Uncertainty principles compared for a quartic-plus-sextic potential in three dimensions

(a) A particle in three dimensions has H = −∇² + V with V = 4r⁶ + 2r⁴ (ħ²/2m = 1). E₀ is its lowest energy with angular momentum ℓ = 1. Find which inequalities for the kinetic energy T bound E₀, and how well.
(b) As in (a), with V = 4r⁶ + 9r⁴.

Bounds are rounded outwards (lower ones down, upper ones up). Gaps and percentages come from the rounded numbers as printed.

(a) Writing ψ = rYf(r), with Y a spherical harmonic, makes f a radial function in 5 dimensions, with ∇²f = f″ + 4f′/r and weight r⁴.

The radial field r^q has divergence (q + 4)r^(q − 1), so Cauchy–Schwarz gives 4T⟨r^(2q)⟩ ≥ (q + 4)²⟨r^(q − 1)⟩². The power means ⟨r^k⟩^(1/k) grow with k.

Hardy, q = −1. T ≥ (9/4)⟨1/r²⟩, so H ≥ U = 4r⁶ + 2r⁴ + 9/(4r²), and
  r²(U − 31/6) = 4r⁸ + 2r⁶ − 31r²/6 + 9/4 = r²(r² − 1/2)²(4r² + 6) + 5(r² − 2/3)² + 1/36 ≥ 0
gives E₀ ≥ 31/6 > 5.16.

Coulomb, q = 0. With s = 1/⟨1/r⟩, T ≥ 4/s², while ⟨r⁶⟩ ≥ s⁶ and ⟨r⁴⟩ ≥ s⁴. So ⟨H⟩ ≥ F = 4s⁶ + 2s⁴ + 4/s², and
  s²(F − 8) = 4s⁸ + 2s⁶ − 8s² + 4 = s²(s² − 2/3)²(4s² + 22/3) + 8(s² − 19/27)² + 28/729 ≥ 0
gives E₀ ≥ 8.

Heisenberg, q = 1. With s = √⟨r²⟩, T ≥ 25/(4s²), while ⟨r⁶⟩ ≥ s⁶ and ⟨r⁴⟩ ≥ s⁴. So ⟨H⟩ ≥ F = 4s⁶ + 2s⁴ + 25/(4s²), and
  s²(F − 11) = 4s⁸ + 2s⁶ − 11s² + 25/4 = (s² − 3/4)²(4s⁴ + 8s² + 8) + (7/4)(s² − 1)² ≥ 0
gives E₀ ≥ 11.

Upper bound. The mean energy of any trial state is at least E₀. The state f = e^(−ar²/2) has ⟨rⁿ⁺²⟩/⟨rⁿ⟩ = (n + 5)/(2a), and kinetic energy 5a/2. So ⟨H⟩ = 5a/2 + 315/(2a³) + 35/(2a²), which has a minimum near a = 3.95, and a = 4 gives E₀ ≤ 10 + 315/128 + 35/32 = 1735/128 < 13.56.

A more flexible state does better. Take f = (1 + 2r²)φ with φ = e^(−11r²/4), so that f′/φ = −11r³ − 3r/2. Averaging over the normalized φ², ⟨rⁿ⁺²⟩/⟨rⁿ⟩ = (n + 5)/11, so ⟨r²⟩ = 5/11, ⟨r⁴⟩ = 35/121, ⟨r⁶⟩ = 315/1331, ⟨r⁸⟩ = 315/1331 and ⟨r¹⁰⟩ = 4095/14641. Then
  norm = ⟨4r⁴ + 4r² + 1⟩ = 140/121 + 20/11 + 1 = 481/121
  kinetic = ⟨121r⁶ + 33r⁴ + 9r²/4⟩ = 315/11 + 105/11 + 45/44 = 1725/44
  potential = ⟨16r¹⁰ + 24r⁸ + 12r⁶ + 2r⁴⟩ = 65520/14641 + 7560/1331 + 3780/1331 + 70/121 = 198730/14641
and E₀ ≤ (1725/44 + 198730/14641)/(481/121) < 13.28.

So 11.00 ≤ E₀ ≤ 13.28, a gap of 17% of the height above the bottom of the well. Numerically (uncertified) E₀ ≈ 13.213. On the same scale the lower bounds 5.16, 8.00 and 11.00 miss it by 61%, 39% and 17%, and the upper bounds 13.56 and 13.28 by 2.6% and 0.51%.

(b) Hardy, q = −1. T ≥ (9/4)⟨1/r²⟩, so H ≥ U = 4r⁶ + 9r⁴ + 9/(4r²), and
  r²(U − 57/8) = 4r⁸ + 9r⁶ − 57r²/8 + 9/4 = r²(r² − 1/2)²(4r² + 13) + 12(r² − 83/192)² + 23/3072 ≥ 0
gives E₀ ≥ 57/8 = 7.125.

Coulomb, q = 0. With s = 1/⟨1/r⟩, T ≥ 4/s², while ⟨r⁶⟩ ≥ s⁶ and ⟨r⁴⟩ ≥ s⁴. So ⟨H⟩ ≥ F = 4s⁶ + 9s⁴ + 4/s², and
  s²(F − 319/30) = 4s⁸ + 9s⁶ − 319s²/30 + 4 = 4(s⁴ + 9s²/8 − 9/10)² + (19/9)(s² − 3/5)² + 19s⁴/720 ≥ 0
gives E₀ ≥ 319/30 > 10.633.

Heisenberg, q = 1. With s = √⟨r²⟩, T ≥ 25/(4s²), while ⟨r⁶⟩ ≥ s⁶ and ⟨r⁴⟩ ≥ s⁴. So ⟨H⟩ ≥ F = 4s⁶ + 9s⁴ + 25/(4s²), and
  s²(F − 925/64) = 4s⁸ + 9s⁶ − 925s²/64 + 25/4 = (s² − 5/8)²(4s⁴ + 14s² + 255/16) + 25/1024 ≥ 0
gives E₀ ≥ 925/64 > 14.453.

Upper bound. The state f = e^(−ar²/2) has ⟨rⁿ⁺²⟩/⟨rⁿ⟩ = (n + 5)/(2a), and kinetic energy 5a/2. So ⟨H⟩ = 5a/2 + 315/(2a³) + 315/(4a²), which has a minimum near a = 4.69, and a = 5 gives E₀ ≤ 25/2 + 63/50 + 63/20 = 1691/100 = 16.91.

A more flexible state does better. Take f = (1 + 13r²/6)φ with φ = e^(−13r²/4), so that f′/φ = −169r³/12 − 13r/6. Averaging over the normalized φ², ⟨rⁿ⁺²⟩/⟨rⁿ⟩ = (n + 5)/13, so ⟨r²⟩ = 5/13, ⟨r⁴⟩ = 35/169, ⟨r⁶⟩ = 315/2197, ⟨r⁸⟩ = 3465/28561 and ⟨r¹⁰⟩ = 3465/28561. Then
  norm = ⟨169r⁴/36 + 13r²/3 + 1⟩ = 35/36 + 5/3 + 1 = 131/36
  kinetic = ⟨28561r⁶/144 + 2197r⁴/36 + 169r²/36⟩ = 455/16 + 455/36 + 65/36 = 6175/144
  potential = ⟨169r¹⁰/9 + 715r⁸/12 + 43r⁶ + 9r⁴⟩ = 385/169 + 63525/8788 + 13545/2197 + 315/169 = 154105/8788
and E₀ ≤ (6175/144 + 154105/8788)/(131/36) < 16.604.

So 14.453 ≤ E₀ ≤ 16.604, a gap of 13% of the height above the bottom of the well. Numerically (uncertified) E₀ ≈ 16.5617. On the same scale the lower bounds 7.125, 10.633 and 14.453 miss it by 57%, 36% and 13%, and the upper bounds 16.910 and 16.604 by 2.1% and 0.26%.